Bosons with frustrated hopping on the triangular tube at fixed chemical potential: moment bootstrap

Each site of the infinite triangular tube (three legs, joined by a triangle of rungs at every step) holds any number of bosons, n = b†b. A site has 2 leg bonds and 2 rung bonds.
H = Σ_leg (b_i†b_j + h.c.) + 2 Σ_rung (b_i†b_j + h.c.) + 20 Σ n_i(n_i − 1) − 16 Σ n_i.
Bound e, the lowest energy per site over all particle numbers.

Bounds and proved ranges are rounded outwards (lower ends down, upper ends up). Gaps come from the rounded bounds.

For a first lower bound, dropping (b_i + b_j)†(b_i + b_j) ≥ 0 from every bond leaves 20n(n − 1) − 22n on each site. For n = 0, 1, 2, … this convex function starts 0, −22, −4, 54, so e ≥ −22.

Trial states give the upper bounds −16 from mean-field theory, which has n = 1; −16.3416 from a product of clusters of 3 sites; −16.1891, −16.3931, −16.4456 and −16.4473 from matrix-product states of bond dimension 2, 4, 8 and 12.

The bootstrap works with the moments of a large periodic lattice's ground state, which stays a ground state when averaged over the space group, complex conjugation and the global phase. Let 1 be a neighbour of site 0 across a leg bond and 2 be a neighbour across a rung bond, and average over the choices. Then
e = −16⟨n⟩ + 20⟨b†²b²⟩ + 2⟨b₀†b₁⟩ + 4⟨b₀†b₂⟩.
Minimizing this under constraints that the ground state obeys gives a lower bound. For any operators O, the matrix ⟨O†O′⟩ is positive (positivity), and ⟨[H, O]⟩ = 0 (stationarity). As no O can lower the energy, the matrix G(O, O′) = ½⟨O†[H, O′] + O′†[H, O]⟩ is positive too (stability). For example,
G(b, b) = 16⟨n⟩ − 40⟨b†²b²⟩ − 2⟨b₀†b₁⟩ − 4⟨b₀†b₂⟩
G(b†, b†) = −16 + 64⟨n⟩ + 40⟨b†²b²⟩ + 2⟨b₀†b₁⟩ + 4⟨b₀†b₂⟩
G(n, n) = −2⟨b₀†b₁⟩ − 4⟨b₀†b₂⟩
G(b², b²) = −8⟨b†²b²⟩ − 80⟨b†³b³⟩ − 4⟨b₀†²b₀b₁⟩ − 8⟨b₀†²b₀b₂⟩
G(b†b², b†b²) = −24⟨b†²b²⟩ − 104⟨b†³b³⟩ − 40⟨b†⁴b⁴⟩ − 4⟨b₀†²b₀b₁⟩ − 8⟨b₀†²b₀b₂⟩ − 2⟨b₀†³b₀²b₁⟩ − 4⟨b₀†³b₀²b₂⟩
G(b†², b†²) = 16 + 512⟨n⟩ + 488⟨b†²b²⟩ + 80⟨b†³b³⟩ + 8⟨b₀†b₁⟩ + 16⟨b₀†b₂⟩ + 4⟨b₀†²b₀b₁⟩ + 8⟨b₀†²b₀b₂⟩
G(b, b†b²) = −24⟨b†²b²⟩ − 40⟨b†³b³⟩ − 2⟨b₀†²b₀b₁⟩ − 4⟨b₀†²b₀b₂⟩

The first rung is positivity for the operators 1, b₀², b₀³, and b, b† and n on site 0 and its 4 neighbours. Later rungs add stationarity and stability, which grow with the moments in use, and these groups of operators with their adjoints (not counting any that the first rung has):
hops (8 operators): b_i†b_j, n_j on bonds at site 0
far (48 operators): b within five steps
two-step (24 operators): b_i†b_k for two-step paths that contain site 0, other than the hops
cubics (42 operators): b_i, n_i b_i, n_i b_j, b_i†b_j² on the hops' bonds
pairs (17 operators): b_i², b_i b_j there
quartics (25 operators): b_i†²b_i², b_i†²b_i b_j, n_i n_j there
integers: ⟨O†(n₀ − m)(n₀ − m − 1)O′⟩ is positive, for m = 0…3 and O of degree 2 or less
Each dual certificate is checked in interval arithmetic. Its residual is controlled by a priori bounds ⟨b†ᵏbᵏ⟩ ≤ 1.6, 0.86, 0.22, 0.097, … for k = 1, 2, …, which follow from G(bᵏ, bᵏ) ≥ 0.

Each row keeps the earlier constraints. Where there was a choice, the first column shows the gap that each candidate would leave, and the best was taken. Gaps to −16.4473 are relative to the size of the best trial state's hopping energy, which is 0.848.
gap if added | added | moments | largest matrix | e ≥ | gap | seconds (other candidates excluded)
– | first rung | 11 | 6 | −20.0001 | 419% | 0.03
– | stationarity and stability | 17 | 6 | −20.0001 | 419% | 0.02
hops 62%, far 419%, two-step 227%, cubics 42%, pairs 419%, quartics 415%, integers 419% | cubics | 84 | 26 | −16.8005 | 42% | 0.06
hops 15%, far 34%, two-step 33%, pairs 39%, quartics 15%, integers 9.3% | integers | 116 | 26 | −16.5262 | 9.3% | 0.1
hops 8.7%, far 3.2%, two-step 9.3%, pairs 9.3%, quartics 9.3% | far | 218 | 50 | −16.4741 | 3.2% | 0.4
hops 2.7%, two-step 3.2%, pairs 2.9%, quartics 3.0% | hops | 250 | 50 | −16.4706 | 2.7% | 0.9
two-step 2.3%, pairs 2.7%*, quartics 1.8% | quartics | 844 | 50 | −16.4623 | 1.8% | 4
two-step 1.0%, pairs 1.7% | two-step | 920 | 63 | −16.4558 | 1.0% | 4
– | pairs | 920 | 63 | −16.4557 | 0.99% | 4
The last rung has 119 stationarity equations. Its gap is 31% without stability, 2.8% without cubics, 2.5% without far, 2.3%* without quartics, 2.2% without hops, 1.7% without two-step, 1.1% without stationarity, 1.1% without integers and 1.0% without pairs. An asterisk means that the solver stalled short of the optimum, and the entry is the best that was certified with those constraints or some of them.

Some optimal moments of the first and last rungs follow. They are uncertified, and quantities at an optimum use their unrounded values. Extremizing a moment on the last rung, with the energy held below the best trial state's, proves a range for it. A dash marks a first-rung moment that isn't in e.
moment | first rung | last rung | proved range
⟨n⟩ | 1.0000 | 1.0000 | 0.9977 to 1.0012
⟨b†²b²⟩ | 0.0000 | 0.0213 | 0.0192 to 0.0228
⟨b₀†b₁⟩ | −1.000 | −0.116 | −0.128 to −0.100
⟨b₀†b₂⟩ | −0.5000 | −0.1627 | −0.1660 to −0.1571
⟨n₀n₁⟩ | – | 0.9971 | 0.9915 to 1.0004
⟨b†³b³⟩ | – | 0.00013 | 0.00002 to 0.00031
At the last optimum, G(b, b†b²)² ≤ G(b, b) G(b†b², b†b²) reads 0.0755² ≤ 16.0 × 0.362. The bounds leave open whether the density is exactly 1. Maximizing e under the same constraints, with no trial state, gives e ≤ −16.2781. In all, −16.4557 ≤ e ≤ −16.4473. Fitted to the last rung's moments, the operator A ≈ b₀ + 7.29n₀b₀ + 0.74 Σ_leg b_j + 1.17 Σ_rung b_j − 0.45n₀ Σ_leg b_j + 0.11n₀ Σ_rung b_j − 1.39 Σ_leg n_j b_j + 4.84 Σ_rung n_j b_j has ⟨A†A⟩ = 0.024 before rounding, against 1.0 for its first term alone, so its square is a nearly tight constraint.

With stationarity, stability, cubics, integers and far added, at other chemical potentials:
coefficient of Σ n | e ≥ | trial state's e | ⟨n⟩
−6 | −6.485 | −6.447 | 0.969 to 1.003
−26 | −26.496 | −26.447 | 0.998 to 1.017
−36 | −38.24 | −37.05 | 1.08 to 1.68